Two-dimensional Be₂⁷⁺ at a bond length of 2.5, odd in x: a moment bootstrap for the energy, and which identities to add

An electron moves in the xz plane around two fixed nuclei on the z axis: A, of charge 4, at z = −1.25, and B, of charge 4, at z = 1.25. Its distances are a from A and b from B. E is the lowest level that is odd in x. In atomic units, without the constant Coulomb energy between A and B,
  H = −∇²/2 + V, with V = −4/a − 4/b.
A large variational calculation gives E ≈ −5.23153 (computed), and the continuum for this symmetry starts at 0. The task is to prove a lower bound without a basis set.

The configurations are |a − b| ≤ 2.5 ≤ a + b. Let c = (a² + b² − 6.25)/(2ab), the cosine of the angle between the directions to A and B. The lowest state is unique and has no nodes beyond those that its symmetry forces, so it is χ times a function of a and b that is symmetric in a and b, where χ = x. As ∇²χ = 0, ∇²(χf) = χΔf, where Δf = ∇²f + 2∇χ·∇f/χ. Then
  |∇a|² = 1, |∇b|² = 1, ∇a·∇b = c, Δa = 3/a, Δb = 3/b.

Let ψ be the lowest state, ⟨X⟩ the mean of X with weight |ψ|², and g = ∇ ln(ψ/χ). For any function f, ⟨f(H − E)⟩ = 0, which after integrating by parts reads
  ⟨f|g|²/2 + f(V − E) − Δf/4⟩ = 0.
For any vector field Y, integrating by parts gives
  ⟨Y·g + div Y/2⟩ = 0,
where div includes the weight |χ|², so that div(h∇v) = ∇h·∇v + hΔv. Here Y and ∇f must stay bounded near the charges, have no jumps, and grow at most like a power, so that no boundary term is left. The bootstrap keeps a few of these identities, forgets that they come from a wave function, and allows any probability distribution of the configuration and of g that satisfies them. The bound is the lowest energy of any allowed distribution. An identity that this distribution already satisfies can't improve it alone. One that it violates may not either, if other distributions tie with it. To prove a bound, add the identities with multipliers, so that f and Y become sums. Completing the square in g gives
  ⟨f(V − E) − Δf/4 + div Y/2 − |Y|²/(2f)⟩ ≤ 0, provided that f ≥ 0.
So if the function in these brackets is nowhere negative with E₀ in place of E, then (E − E₀)⟨f⟩ ≥ 0, and E ≥ E₀. “Proved” means that this was verified rigorously for all configurations by Bernstein subdivision. Proved bounds are rounded down, and the gaps and their percentages come from the bounds and E as printed. Limits are for ε → 0⁺, and a vanishing probability can still add to a mean that is large there. The distributions are rounded, so they meet even the kept identities only to within about 3% of their terms.

Each round scans a list of 16 simple identities for single additions, taking each f with its matching Y. It also looks for groups, by adding all the identities up to some degree and, if they gain, dropping the least useful in turn. It sets aside additions that gain too little, are numerically doubtful, or would bring more than 6 new identities or 17 in all. Of the rest it keeps the one with the largest estimate of ln(old gap/new gap)/(n + 1), even if another has a better bound. Here n is the number of identities added, and the gap is to the computed E. Any other additions shown are picked afterwards, and only if their bounds are worse and don't nearly tie. The tests on the distributions also come afterwards, and play no part in the choice.

Start with (1) and (2):
  (1) f = 1: ⟨|g|²⟩/2 − 4⟨1/a⟩ − 4⟨1/b⟩ − E = 0.
  (2) Y = ∇a + ∇b: ⟨∇a·g⟩ + ⟨∇b·g⟩ + 3⟨1/a⟩/2 + 3⟨1/b⟩/2 = 0.
With f = 1 and Y = 2.67∇a + 2.67∇b, E ≥ −14.3 is proved, which leaves a gap of 9.1 to the computed E.
The allowed distribution with the lowest energy is about this one (computed), which no wave function has:
  probability 1 at a = 3.5, b = 1 (on the axis, on the side of B), with g = −2.67∇a − 2.67∇b
  probability 5.8ε at a = 2.5 + ε, b = ε (at B), with g = −2.67∇a − 2.67∇b

Round 1. Some of the candidate identities, tested on this distribution with E = −14.3:
  (3) f = ab: ⟨ab|g|²⟩/2 − 3⟨a/b⟩/4 − 3⟨b/a⟩/4 − 4⟨a⟩ − 4⟨b⟩ − ⟨c⟩/2 − E⟨ab⟩ = 0.
    Here the left side is 49.9 − 13.5 − 0.2 − 14.0 − 4.0 − 0.5 + 50.1 ≈ 67.8.
  (4) Y = ab∇a + ab∇b: ⟨ab∇a·g⟩ + ⟨ab∇b·g⟩ + ⟨a(4 + c)⟩/2 + ⟨b(4 + c)⟩/2 = 0.
    Here the left side is −18.7 − 18.7 + 8.8 + 2.5 ≈ −26.1.
  (5) f = a² + b²: ⟨(a² + b²)|g|²⟩/2 − 4 − 4⟨a²/b⟩ − 4⟨a⟩ − 4⟨b²/a⟩ − 4⟨b⟩ − E⟨a² + b²⟩ = 0.
    Here the left side is 189 − 4 − 194 − 14 − 1 − 4 + 189 ≈ 161.
  (6) Y = a²∇a + b²∇b: ⟨a²∇a·g⟩ + ⟨b²∇b·g⟩ + 5⟨a⟩/2 + 5⟨b⟩/2 = 0.
    Here the left side is −65.4 − 5.3 + 8.8 + 2.5 ≈ −59.4.
  (7) f = a + b: ⟨(a + b)|g|²⟩/2 − 3⟨1/a⟩/4 − 3⟨1/b⟩/4 − 8 − 4⟨a/b⟩ − 4⟨b/a⟩ − E⟨a + b⟩ = 0.
    Here the left side is 64.2 − 0.2 − 5.1 − 8.0 − 72.0 − 1.1 + 64.4 ≈ 42.2.
  (8) Y = a∇b + b∇a: ⟨b∇a·g⟩ + ⟨a∇b·g⟩ + 3⟨a/b⟩/2 + 3⟨b/a⟩/2 + ⟨c⟩ = 0.
    Here the left side is −5.3 − 18.7 + 27.0 + 0.4 + 1.0 ≈ 4.4.
  (9) Y = a∇a + b∇b: ⟨a∇a·g⟩ + ⟨b∇b·g⟩ + 4 = 0.
    Here the left side is −18.7 − 5.3 + 4.0 ≈ −20.0.
  (10) Y = a²∇b + b²∇a: ⟨b²∇a·g⟩ + ⟨a²∇b·g⟩ + 3⟨a²/b⟩/2 + 3⟨b²/a⟩/2 + ⟨ac⟩ + ⟨bc⟩ = 0.
    Here the left side is −5.3 − 65.4 + 72.8 + 0.4 + 3.5 + 1.0 ≈ 7.0.
Adding identities to those kept so far would give (computed):
  (3) and (4): no gain (meaning under about 1% of what is left to gain)
  (7), (8) and (9): E ≥ −5.6
  (5), (6) and (10): E ≥ −5.4
Keep (5), (6) and (10). Leaving one of them out would give, for example (computed):
  (5) and (6) alone: E ≥ −6.8
With f = 1 + 0.52a² + 0.52b² and Y = (1.53 + 0.1a² + 1.6b²)∇a + (1.53 + 1.6a² + 0.1b²)∇b, E ≥ −5.44 is proved, which leaves a gap of 0.21.
The allowed distribution with the lowest energy is about this one (computed), which no wave function has:
  probability 0.88 at a = 2.416, b = 0.499 (on the side of B), with g = −0.6∇a − 2.62∇b
  probability 0.12 at a = 3.4, b = 0.9 (on the axis, on the side of B), with g = −0.54∇a − 2.71∇b

Round 2. Some of the candidate identities, tested on this distribution with E = −5.44:
  (7) as above.
    Here the left side is 11.7 − 0.3 − 1.4 − 8.0 − 18.9 − 0.9 + 16.8 ≈ −1.0.
  (11) f = a²b + ab²: ⟨(a²b + ab²)|g|²⟩/2 − 3⟨a²/b⟩/4 − ⟨a(2 + c)⟩ − 3⟨b²/a⟩/4 − ⟨b(2 + c)⟩ − 4⟨a²⟩ − 8⟨ab⟩ − 4⟨b²⟩ − E⟨a²b + ab²⟩ = 0.
    Here the left side is 19.2 − 8.9 − 5.3 − 0.09 − 1.2 − 26.1 − 11.4 − 1.3 + 25.4 ≈ −9.7.
  (12) Y = a²b∇b + ab²∇a: ⟨ab²∇a·g⟩ + ⟨a²b∇b·g⟩ + 2⟨a²⟩ + 2⟨b²⟩ + 2⟨abc⟩ = 0.
    Here the left side is −1.3 − 10.7 + 13.0 + 0.6 + 0.6 ≈ 2.2.
  (13) Y = a²b∇a + ab²∇b: ⟨a²b∇a·g⟩ + ⟨ab²∇b·g⟩ + 5⟨ab⟩ + ⟨a²c⟩/2 + ⟨b²c⟩/2 = 0.
    Here the left side is −5.14 − 2.44 + 7.14 + 0.52 + 0.04 ≈ 0.12.
  (9) as above.
    Here the left side is −2.22 − 1.48 + 4.00 ≈ 0.30.
  (8) as above.
    Here the left side is −0.54 − 6.81 + 7.07 + 0.32 + 0.06 ≈ 0.10.
Adding identities to those kept so far would give (computed):
  (11), (12) and (13): E ≥ −5.381
  (7) and (9): E ≥ −5.347
  (8): E ≥ −5.425
Keep (7) and (9). Leaving one of them out would give, for example (computed):
  (7) alone: E ≥ −5.381
  (9) alone: E ≥ −5.399
With f = 1 − 0.34a − 0.34b + 0.1227a² + 0.1227b² and Y = (1.213 − 0.77a + 0.16a² + 0.17b²)∇a + (1.213 − 0.77b + 0.17a² + 0.16b²)∇b, E ≥ −5.351 is proved, which leaves a gap of 0.12.
The allowed distribution with the lowest energy is about this one (computed), which no wave function has:
  probability 0.86 at a = 2.36, b = 0.694 (on the side of B), with g = −0.52∇a − 2.42∇b
  probability 0.14 at a = 3.44, b = 0.94 (on the axis, on the side of B), with g = −0.57∇a − 2.47∇b
  probability 0.34ε at a = 2.5 + ε, b = ε (at B), with g = −0.31∇a − 2.48∇b

Round 3. Some of the candidate identities, tested on this distribution with E = −5.351:
  (8) as above.
    Here the left side is −0.62 − 6.31 + 6.43 + 0.44 + 0.09 ≈ 0.03.
  (3) as above.
    Here the left side is 6.3 − 3.2 − 0.2 − 10.0 − 2.9 − 0.04 + 10.0 ≈ −0.04.
  (4) as above.
    Here the left side is −1.90 − 4.74 + 5.20 + 1.50 ≈ 0.06.
Adding identities to those kept so far would give (computed):
  (8): E ≥ −5.341
  (3), (4) and (8): E ≥ −5.313
  (4): E ≥ −5.343
Keep (3), (4) and (8). Leaving one of them out would give, for example (computed):
  (3) and (4) alone: E ≥ −5.342
  (3) and (8) alone: E ≥ −5.330
  (4) and (8) alone: E ≥ −5.336
With f = 1 − 0.08a − 0.08b + 0.1247a² − 0.19ab + 0.1247b² and Y = (1.186 − 0.63a + 0.6b + 0.158a² − 0.3ab + 0.2b²)∇a + (1.186 + 0.6a − 0.63b + 0.2a² − 0.3ab + 0.158b²)∇b, E ≥ −5.315 is proved, which leaves a gap of 0.083.
One more round was tried, but did not end in a better proved bound.

With 10 identities, the gap is 0.92% of the first one, and 1.6% of the binding energy.